Casimir bounds for Ni₈Cr₄ as a triangulated polyhedron with 12 vertices

Sites 1, 3, 5…9, 12 are Ni²⁺ (s = 1); sites 2, 4, 10, 11 are Cr³⁺ (s = 3/2). H = Σ J Sᵢ·Sⱼ over 30 bonds (model values, cm⁻¹):
J = 12 on the path 1–2–…–5, 1–4, 2–5, 2–6, 2–7, 4–7, 4–8, 5–11, 6–10, 6–11, 7–10, 8–10, 8–11, 9–10, 9–11, 10–12, 11–12
J = 8 on 2–4, 10–11
J = 4 on 1–7, 3–5, 5–6, 5–8, 6–7, 6–12, 7–8, 8–9
Bound E₀, the lowest of its 1,679,616 energies, by splitting H into solvable pieces.

Bounds are rounded outwards (lower ones down, upper ones up). Gaps, the slack and its shares come from the printed numbers.

If H is a sum of pieces, E₀ is at least the sum of their lowest eigenvalues. S(A) sums the spins on the sites A, so S(A)² = Σ s(s+1) + 2Σ Sᵢ·Sⱼ. Two such spins of sizes a and b, coupled to c (written a ⊗ b → c), have S(A)·S(B) = [c(c+1) − a(a+1) − b(b+1)]/2. Images are under the 8 symmetries generated by (1 3)(5 7)(10 11), (2 4)(6 8)(9 12) and (1 9 3 12)(2 10 4 11)(5 6 7 8).

Minimizing each bond, E₀ ≥ −20×12×1×(3/2 + 1) − 8×4×1×(1 + 1) − 2×8×(3/2)×(3/2 + 1) = −724. That would need S₂·S(1,3…7) = −5×2.5 − 3.75 = −16.25, below its minimum −11.25.

A star is a site with some of its neighbours. A linear program shares the couplings among stars:
  4 S₂·S(1,3…7) ≥ −4×(3/2)×(13/2 + 1) = −45; likewise S₄·S(1,2,3,5,7,8), S₁₀·S(6,7,8,9,11,12) and S₁₁·S(5,6,8,9,10,12)
  2 S₅·S(2,3,4,6,8,11) ≥ −2×1×(15/2 + 1) = −17; likewise S₆·S(2,5,7,10,11,12), S₇·S(1,2,4,6,8,10) and S₈·S(4,5,7,9,10,11)
  6 S₂·S(1,3,5,6,7) ≥ −6×(3/2)×(5 + 1) = −54; likewise S₄·S(1,3,5,7,8), S₁₀·S(6,7,8,9,12) and S₁₁·S(5,6,8,9,12)
  2 S₁·S(2,4,7) ≥ −2×1×(4 + 1) = −10; likewise S₃·S(2,4,5), S₉·S(8,10,11) and S₁₂·S(6,10,11)
Pairs in several pieces get their full J: 6 + 4 + 2 = 12 on 1–2, 2–5, 2–6; 2×2 = 4 on 1–7, 5–6; 2×4 = 8 on 2–4 (and pairs equivalent by symmetry). So E₀ ≥ −4×45 − 4×17 − 4×54 − 4×10 = −504. No weights do better: ⟨Sᵢ·Sⱼ⟩ = −2 on 1–2; −1 on 1–7; −2.25 on 2–4; −1.75 on 2–5; −1.5 on 2–6; −1.25 on 5–6 (and images) obeys all such inequalities at this energy. But it makes S(1,2,4,7)² = 11.5 + 2×(−2×2 − 1 − 2.25 − 2×1.75) = −10, below its minimum 0.

Adding triangles and tetrahedra:
  6 S₂·S(1,3,5,6,7) ≥ −6×(3/2)×(5 + 1) = −54; likewise S₄·S(1,3,5,7,8), S₁₀·S(6,7,8,9,12) and S₁₁·S(5,6,8,9,12)
  2 S(1,2,4,7)² ≥ 0; likewise S(2,3,4,5)², S(6,10,11,12)² and S(8,9,10,11)²
  2 S₂·S(1,3,6) ≥ −2×(3/2)×(3 + 1) = −12; likewise S₄·S(1,3,8), S₁₀·S(7,9,12) and S₁₁·S(5,9,12)
  S(2,5,6)² ≥ (1/2)×(3/2) = 0.75 [8 images]
Pairs in several pieces get their full J: 6 + 4 + 2 = 12 on 1–2, 2–5; 2×4 = 8 on 2–4; 6 + 3×2 = 12 on 2–6; 2×2 = 4 on 5–6 (and pairs equivalent by symmetry). Subtract the squares' s(s+1) terms, 24×3.75 + 32×2 = 154. So E₀ ≥ −4×54 − 4×12 + 8×0.75 − 154 = −412. Bicliques such as S(2,4)·S(1,3,5,7) gain nothing.

S(A)², S(B)² and S(A)·S(B) commute, so mixed pieces are solvable too, bonded or not:
  (63/20) S₂·S(1,3…7) + (21/40) S(1,3…7)² is least at 3/2 ⊗ 9/2 → 3: (63/20)×(−33/4) + (21/40)×(99/4) = −2079/160 [4 images]
  (63/10) S₂·S(1,3,5,6,7) + (37/40) S(1,3,5,6,7)² is least at 3/2 ⊗ 5 → 7/2: (63/10)×(−9) + (37/40)×30 = −579/20 [4 images]
  (3/5) S(2,4)·S(1,3,6,8) + (1/2) S(2,4)² − (11/20) S(1,3,6,8)² is least at 3 ⊗ 4 → 1: (3/5)×(−15) + (1/2)×12 − (11/20)×20 = −14 [2 images]
  −(27/20) S₅·S(6,7,9,10,12) + (9/40) S(6,7,9,10,12)² is least at 1 ⊗ 5/2 → 7/2: −(27/20)×(5/2) + (9/40)×(35/4) = −45/32 [8 images]
  (21/20) S(5,7)·S(2,4,10,11) + (7/20) S(5,7)² + (7/40) S(2,4,10,11)² is least at 2 ⊗ 6 → 4: (21/20)×(−14) + (7/20)×6 + (7/40)×42 = −21/4 [2 images]
  −(13/2) S₁·S₃ ≥ −(13/2)×1×1 = −13/2; likewise S₉·S₁₂
  −(67/10) S₁·S₅ ≥ −(67/10)×1×1 = −67/10; likewise S₃·S₇, S₆·S₉ and S₈·S₁₂
  −(27/10) S₁·S₇ ≥ −(27/10)×1×1 = −27/10; likewise S₃·S₅, S₆·S₁₂ and S₈·S₉
  −(7/10) S₂·S₁₀ ≥ −(7/10)×(3/2)×(3/2) = −63/40; likewise S₂·S₁₁, S₄·S₁₀ and S₄·S₁₁
Pairs in several pieces get their full J: 63/10 + 63/20 + 21/20 + 3/5 + 2×9/20 = 12 on 1–2, 2–6; 2×37/20 + 2×21/20 + 4×9/20 − 11/10 − 13/2 = 0 on 1–3; 2×37/20 + 2×21/20 + 2×9/20 − 67/10 = 0 on 1–5; 37/20 + 21/20 + 2×9/20 − 11/10 − 2×27/20 = 0 on 1–6; 2×37/20 + 2×21/20 + 2×9/20 − 27/10 = 4 on 1–7; 2×63/20 + 1 + 2×7/20 = 8 on 2–4; 63/10 + 63/20 + 2×21/20 + 9/20 = 12 on 2–5; 2×21/20 + 3/5 − 2×27/20 = 0 on 2–8; 2×7/20 − 7/10 = 0 on 2–10; 2×37/20 + 2×21/20 + 2×9/20 − 2×27/20 = 4 on 5–6; 2×37/20 + 2×21/20 + 7/10 − 11/10 − 4×27/20 = 0 on 5–7 (and pairs equivalent by symmetry). Subtract the squares' s(s+1) terms, (73/10)×(15/4) + (166/5)×2 = 3751/40. So E₀ ≥ −4×2079/160 − 4×579/20 − 2×14 − 8×45/32 − 2×21/4 − 2×13/2 − 4×67/10 − 4×27/10 − 4×63/40 − 3751/40 = −1841/5.

Any state's mean energy bounds E₀ from above. A collinear state with 2, 4, 10, 11 down frustrates 1–7, 2–4, 3–5, 5–6, 5–8, 6–7, 6–12, 7–8, 8–9, 10–11 and gives −20×18 + 8×4 + 2×18 = −292. In a coupled state Sᵢ acts as gᵢS(A) (projection theorem), with g = 1 at first. Joining A to B adds the energy K times the product S(A)·S(B), where K = Σ J gᵢgⱼ over the bonds between them:
  Align S(1,3) to 2: g = 1/2.
  Align S(2,4) to 3: g = 1/2, inner bonds 8×2.25 = 18.
  Align S(5,6,8,9,12) to 5: g = 1/5, inner bonds 4×4×1 = 16.
  S(5,6,8,9,12) with S₁₁, 5 ⊗ 3/2 → 7/2: product (15.75 − 30 − 3.75)/2 = −9, K = 5×12×(1/5) = 12, energy −108; g scales by (30 − 9)/15.75 = 4/3 and −1/3.
  S(5,6,8,9,11,12) with S₇, 7/2 ⊗ 1 → 9/2: product (24.75 − 15.75 − 2)/2 = 3.5, K = 2×4×(4/15) = 32/15, energy 112/15; g scales by (15.75 + 3.5)/24.75 = 7/9 and 2/9.
  S(5…9,11,12) with S₁₀, 9/2 ⊗ 3/2 → 3: product (12 − 24.75 − 3.75)/2 = −8.25, K = 4×12×(28/135) + 12×(2/9) + 8×(−7/27) = 1424/135, energy −3916/45; g scales by (24.75 − 8.25)/12 = 11/8 and −3/8.
  S(1,3) with S(5…12), 2 ⊗ 3 → 5: product (30 − 6 − 12)/2 = 6, K = 4×(11/36)×(1/2) + 4×(77/270)×(1/2) = 319/270, energy 319/45; g scales by (6 + 6)/30 = 2/5 and 3/5.
  S(1,3,5…12) with S(2,4), 5 ⊗ 3 → 2: product (6 − 30 − 12)/2 = −18, K = 4×12×(1/5)×(1/2) + 4×12×(77/450)×(1/2) + 2×12×(11/60)×(1/2) = 833/75, energy −199.92.
So E₀ ≤ 18 + 16 − 108 + 112/15 − 3916/45 + 319/45 − 199.92 = −25979/75, with S = 2.

method | certified E₀ | relative gap to −357.26
30 bonds | ≥ −724.00 | 103%
+ 472 stars | ≥ −504.00 | 41%
+ 28 triangles and tetrahedra | ≥ −412.00 | 15%
+ 81 bicliques | ≥ −412.00 | 15%
34 pieces as above | ≥ −368.20 | 3.1%
best mixed pieces found on pairs, ≤ 6 connected sites, stars or bicliques (0.1 s) | ≥ −368.16 | 3.1%
SDP, ⟨O†O⟩ ≥ 0 for O linear in the spins (15 moments, <0.1 s) | ≥ −533.27 | 49%
SDP, O quadratic (360 moments, 0.4 s) | ≥ −358.40 | 0.32%
collinear | ≤ −292.00 | 18%
coupled | ≤ −346.38 | 3.0%
matrix-product state (80 multiplets kept, S = 2, 3 s) | ≤ −357.26 | 0

Uncertified ⟨Sᵢ·Sⱼ⟩, averaged over images, in the matrix-product state (coupled state in brackets): −1.81 (−1.78) on 1–2, 0.96 (0.94) on 1–7, 2.15 (2.19) on 2–4, −1.72 (−1.68) on 2–5, −1.72 (−1.68) on 2–6, 0.94 (0.97) on 5–6. The last split's slack, −357.26 + 368.2 = 10.94, divides among its pieces by how far their means in that state (from unrounded correlations) exceed their minima:
piece | mean | minimum | share with images
0.6 S(2,4)·S(1,3,6,8) + 0.5 S(2,4)² − 0.55 S(1,3,6,8)² | −12.53 | −14 | 27%
3.15 S₂·S(1,3…7) + 0.525 S(1,3…7)² | −12.51 | −2079/160 | 18%
−1.35 S₅·S(6,7,9,10,12) + 0.225 S(6,7,9,10,12)² | −1.235 | −45/32 | 13%
6.3 S₂·S(1,3,5,6,7) + 0.925 S(1,3,5,6,7)² | −28.62 | −28.95 | 12%
1.05 S(5,7)·S(2,4,10,11) + 0.35 S(5,7)² + 0.175 S(2,4,10,11)² | −4.62 | −5.25 | 12%
−0.7 S₂·S₁₀ | −1.36 | −1.575 | 8%
−6.7 S₁·S₅ | −6.49 | −6.7 | 8%
−2.7 S₁·S₇ | −2.605 | −2.7 | 3%
−6.5 S₁·S₃ | −6.499 | −6.5 | <0.5%
Rounding makes the shares total 101%.